The magnetization curve of the spin-(1, ½, ½, 1) Heisenberg orthogonal-dimer chain

Each cell n ∈ ℤ has spins aₙ, bₙ, cₙ and dₙ of lengths 1, ½, ½ and 1 (ħ = 1), and

H = H₀ − h Sᶻ_total, with H₀ = Σₙ [aₙ·bₙ + aₙ·cₙ + bₙ·dₙ + cₙ·dₙ + 2 (bₙ·cₙ + dₙ·aₙ₊₁)].

Bound M, the ground state's Sᶻ per cell, for h ≥ 0.

Bounds on energies, M and h are rounded outwards (lower ones down, upper ones up). Widths come from the printed bounds.

Let e(h) be the ground-state energy per cell. At h = 2, the translates of

K = a₂·b₂ + a₂·c₂ + b₂·d₂ + c₂·d₂ + 2 b₂·c₂ + d₁·a₂ + d₂·a₃ − 1.4 aᶻ₂ − 0.6 aᶻ₃ − 2 bᶻ₂ − 2 cᶻ₂ − 0.6 dᶻ₁ − 1.4 dᶻ₂

add up to H. The lowest sectors of K begin at −6.171 for total Sᶻ = 0 (70 states), −6.323 for 1 (61), −6.015 for 2 (40) and −5.161 for 3 (19). So e(2) ≥ −6.323.

Below, L ≤ e comes in the same way from clusters of up to seven spins, with the best added operator that cancels between translates. These are separate certificates, which are not printed, and L(2) = −6.196 improves on the bound from K. A matrix-product state with ⟨H₀⟩ ≤ ε and magnetization m (both rounded safely) gives e ≤ U = ε − hm, rounded up. Reversing all spins shows that M ≥ 0 for h > 0. A ground state at h is a trial state at h′, so (h′ − h)M ≤ U(h) − L(h′), and the best h′ on each side gives the last column. A cluster certificate proves M = 3 for h > 5.562.

h | ε | m | U | L | proved M
0 | −5.49999 | 0 | −5.49999 | −5.50001 | within ±0.00004
0.5 | −5.49999 | 0 | −5.49999 | −5.50001 | 0 to 0.25
1 | −5.113 | 0.5 | −5.613 | −5.6221 | 0.22 to 0.53
1.5 | −5.113 | 0.5 | −5.863 | −5.875 | 0.48 to 0.67
2 | −4.7853 | 0.6666 | −6.1185 | −6.196 | 0.49 to 1.10
2.5 | −4.0794 | 1 | −6.5794 | −6.666 | 0.76 to 1.29
3 | −3.2823 | 1.2842 | −7.1349 | −7.224 | 0.93 to 1.61
3.5 | −2.1442 | 1.6334 | −7.8611 | −7.936 | 1.27 to 1.96
4 | −0.7954 | 2 | −8.7954 | −8.837 | 1.71 to 2.03
4.5 | −0.7954 | 2 | −9.7954 | −9.828 | 1.91 to 2.06
5 | −0.2876 | 2.1018 | −10.7966 | −10.823 | 1.95 to 2.48
5.5 | 3.1437 | 2.7552 | −12.0099 | −12.032 | 2.37 to 2.99
6 | 4.5 | 3 | −13.5 | −13.5 | 3

The trial energy −5.49999 exceeds L(0.5) by at most 0.00002, so M ≤ 0.00002/(0.5 − h) below 0.5. For 0 < h ≤ 0.375, this keeps M within 0 to 0.00016. The trial state at h = 0 has, averaged over n, ⟨aₙ·bₙ⟩ = 0.000, ⟨aₙ·cₙ⟩ = 0.000, ⟨bₙ·dₙ⟩ = 0.000, ⟨cₙ·dₙ⟩ = 0.000, ⟨bₙ·cₙ⟩ = −0.750 and ⟨dₙ·aₙ₊₁⟩ = −2.000.

The trial energy −5.113 − 0.5h exceeds L(1) by at most 0.0091 and L(1.5) by at most 0.012, so 0.5 − 0.0091/(h − 1) ≤ M ≤ 0.5 + 0.012/(1.5 − h) in between. For 1.125 ≤ h ≤ 1.375, this keeps M within 0.42 to 0.60, where 1/2 is 1/6 of saturation. The trial state at h = 1 has, averaged over n, ⟨aᶻₙ⟩ = 0.055, ⟨bᶻₙ⟩ = 0.195, ⟨cᶻₙ⟩ = 0.195, ⟨dᶻₙ⟩ = 0.055, ⟨aₙ·bₙ⟩ = −0.263, ⟨aₙ·cₙ⟩ = −0.263, ⟨bₙ·dₙ⟩ = −0.263, ⟨cₙ·dₙ⟩ = −0.263, ⟨bₙ·cₙ⟩ = −0.250 and ⟨dₙ·aₙ₊₁⟩ = −1.780.

The trial states stay at m ≈ 2 (2/3 of saturation) from h = 4 to 4.5, but with U − L up to 0.0416 there, M is held only loosely. The trial state at h = 4 has, averaged over n, ⟨aᶻₙ⟩ = 0.541, ⟨bᶻₙ⟩ = 0.459, ⟨cᶻₙ⟩ = 0.459, ⟨dᶻₙ⟩ = 0.541, ⟨aₙ·bₙ⟩ = 0.089, ⟨aₙ·cₙ⟩ = 0.089, ⟨bₙ·dₙ⟩ = 0.089, ⟨cₙ·dₙ⟩ = 0.089, ⟨bₙ·cₙ⟩ = 0.250 and ⟨dₙ·aₙ₊₁⟩ = −0.826.

At h = 1.5, the rows 1 and 2 give (−5.6221 + 5.863)/0.5 ≤ M ≤ (−5.863 + 6.196)/0.5. That interval depends on the cluster (a run of sites in the order a₁, b₁, c₁, d₁, a₂, …) as follows.

best of up to three clusters of each length, by the sum of both L | L(1) | L(2) | M(1.5) | width, as a part of saturation | time
a₁…a₂ | −6.043 | −6.474 | 0 to 1.23 | 41% | 0.2 s
b₁…c₂ | −5.72 | −6.326 | 0.28 to 0.93 | 22% | 0.2 s
first table (up to 7 spins) | −5.6221 | −6.196 | 0.48 to 0.67 | 6.3% | 1 s

The rounded table can't prove an exactly flat plateau, but it limits how wide one can be. A state of magnetization M has ⟨H₀⟩ ≥ L + hM for every row of the first table. To be a ground state it must lie at or below every trial energy, which is possible only between the fields listed here for chosen values of M.

M | ⟨H₀⟩ ≥ | lowest h | highest h
0 | −5.50001 | 0 | (−5.113 + 5.50001)/0.5 ≤ 0.78
1/2 | −5.1221 | (−5.1221 + 5.49999)/0.5 ≥ 0.75 | (−4.7853 + 5.1221)/(0.6666 − 0.5) ≤ 2.03
1 | −4.166 | (−4.166 + 5.113)/(1 − 0.5) ≥ 1.89 | (−3.2823 + 4.166)/(1.2842 − 1) ≤ 3.11
2 | −0.823 | (−0.823 + 2.1442)/(2 − 1.6334) ≥ 3.60 | (3.1437 + 0.823)/(2.7552 − 2) ≤ 5.26